Quantum bond vibrations in a C₁₈H₁₂ skeleton with one five-membered ring, one six-membered ring and two seven-membered rings

In a Su–Schrieffer–Heeger model without Coulomb terms, 18 π electrons in all, each of spin ½, move on 18 carbon atoms, bonded along 1–2–3–4–5–6–1, 3–13–12–11–4, 5–7–8–9–10–11, 9–18–17–16–15–14–10. The one-electron matrix h has −t on each of the 21 bonds, and each t is the coordinate of its own untruncated oscillator, with the potential (t − 1)²/κ and the quantum ω. In units of an unstrained bond's hopping, κ = 1 and ω = 0.05. Enclose the ground energy E, counted from the free oscillators' zero-point energy.

Bounds are rounded outwards (lower ones down, upper ones up), and both terms of a bond's energy are rounded so as to lower it. The tables' gaps come from the printed numbers.

At t = 1, det(x + h) = x¹⁸ − 21x¹⁶ + 180x¹⁴ − 2x¹³ − 818x¹² + 22x¹¹ + 2141x¹⁰ − 88x⁹ − 3277x⁸ + 156x⁷ + 2838x⁶ − 114x⁵ − 1266x⁴ + 14x³ + 235x² + 10x − 9. The occupied Hückel levels are −2.514, −2.106, −1.769, −1.579, −1.347, −1.200, −0.898, −0.694, −0.191, which before rounding give −24.595. A Lewis structure that doubles 1–2, 3–4, 5–6, 7–8, 9–18, 10–11, 12–13, 14–15, 16–17, at t = 2, gives E ≤ −9·3 = −27.

At any geometry the electrons' energy is at least −tr|X|, with X = h − μ, and tr|X| ≤ tr(A + XA⁻¹X)/2 for every matrix A > 0. That is quadratic in the t's, so H lies above a set of softened harmonic oscillators. For μ = 0 and a diagonal A, each atom adds −A/2. A bond gains −ct², with c the mean of 1/A on its two atoms, and its ground energy is −c/(1 − κc) + (ω/2)(√(1 − κc) − 1).
A = 2.5, as in McClelland's bound, gives E ≥ −18·1.25 − 21(0.6667 + 0.0057) = −36.6204. Better, take A = 2.4 on the twelve atoms with two bonds and 2.8 on the six atoms with three bonds:
eight bonds of type 2–2: c = 5/12, 1 − κc = 7/12, energy −0.7143 − 0.006
eight bonds of type 2–3: c = 65/168, 1 − κc = 103/168, energy −0.6311 − 0.0055
five bonds of type 3–3: c = 5/14, 1 − κc = 9/14, energy −0.5556 − 0.005
So E ≥ −(12·2.4 + 6·2.8)/2 − 8·0.7203 − 8·0.6366 − 5·0.5606 = −36.4582.

From above, relaxing the bonds to t = 1 + κp, with p the bond order, moves the levels to −3.89, −3.34, −2.83, −2.55, −2.16, −1.90, −1.51, −1.18, −0.41, at an elastic cost of 7.518. From the unrounded levels, that determinant gives E ≤ −32.028, and mixing in states with one phonon and one electron–hole pair gives E ≤ −32.075 (50 ms). The unrounded levels' HOMO–LUMO gap goes from 0.472 to 1.049. The tables give upper minus lower bound relative to the upper bound's gain over Hückel, here 7.480. The choice A = |X|, with μ at the Fermi level, makes the inequality exact at one geometry. At the relaxed one its diagonal is 2.21, 2.11, 2.45, 2.37, 2.43, 2.10, 2.10, 2.13, 2.36, 2.32, 2.33, 2.15, 2.07, 2.07, 2.12, 2.07, 2.12, 2.03. The first two rows are worked above, and the last bound is a separate certificate with a full matrix A.
A | E ≥ | gap
a number | −36.6204 | 61%
by number of bonds | −36.4582 | 59%
|X| with every t ≈ 1.58 | no bound: the oscillators are unstable | undefined
|X| at the relaxed geometry | no bound: the oscillators are unstable | undefined
optimized (0.1 s) | −32.258 | 2.4%

The optimized A leaves frequencies of 0.21 to 0.80 times ω. Against the determinant it loses 0.230, 3.4% of that in the potential's minimum and 96.6% in zero-point energy, while the phonon admixture gains 0.047. Uncertified:
bonds | Hückel p | relaxed t | mean t in the lower bound
1–2 | 0.70 | 1.73 | 1.71
1–6 | 0.63 | 1.59 | 1.60
2–3 | 0.55 | 1.55 | 1.55
3–4 | 0.53 | 1.56 | 1.55
3–13 | 0.53 | 1.48 | 1.48
4–5 | 0.52 | 1.53 | 1.53
4–11 | 0.49 | 1.46 | 1.46
5–6 | 0.63 | 1.69 | 1.67
5–7 | 0.45 | 1.34 | 1.36
7–8 | 0.79 | 1.88 | 1.85
8–9 | 0.47 | 1.36 | 1.38
9–10 | 0.50 | 1.49 | 1.48
9–18 | 0.60 | 1.69 | 1.65
10–11 | 0.48 | 1.54 | 1.52
10–14 | 0.57 | 1.51 | 1.52
11–12 | 0.57 | 1.52 | 1.52
12–13 | 0.71 | 1.76 | 1.75
14–15 | 0.68 | 1.74 | 1.72
15–16 | 0.61 | 1.54 | 1.56
16–17 | 0.65 | 1.72 | 1.69
17–18 | 0.64 | 1.56 | 1.58

one change | range of relaxed t | E ≥, relaxed A | E ≥, optimized A | E ≤ | gap
ω = 0.03 | as above | unstable | −32.168 | −32.056 | 1.5%
ω = 0.3 | as above | unstable | −33.266 | −32.273 | 13%
ω = 0.5 | as above | unstable | −33.987 | −32.402 | 20%
ω = 1 | as above | unstable | −35.617 | −32.660 | 37%
κ = 0.1 | 1.04 to 1.08 | −25.363 | −25.363 | −25.339 | 3.2%
κ = 0.2 | 1.09 to 1.16 | −26.129 | −26.128 | −26.084 | 3.0%
κ = 0.3 | 1.13 to 1.25 | −26.894 | −26.893 | −26.829 | 2.9%
κ = 1.2 | 1.39 to 2.07 | unstable | −33.806 | −33.589 | 2.4%
κ = 1.5 | 1.45 to 2.36 | unstable | −36.163 | −35.890 | 2.4%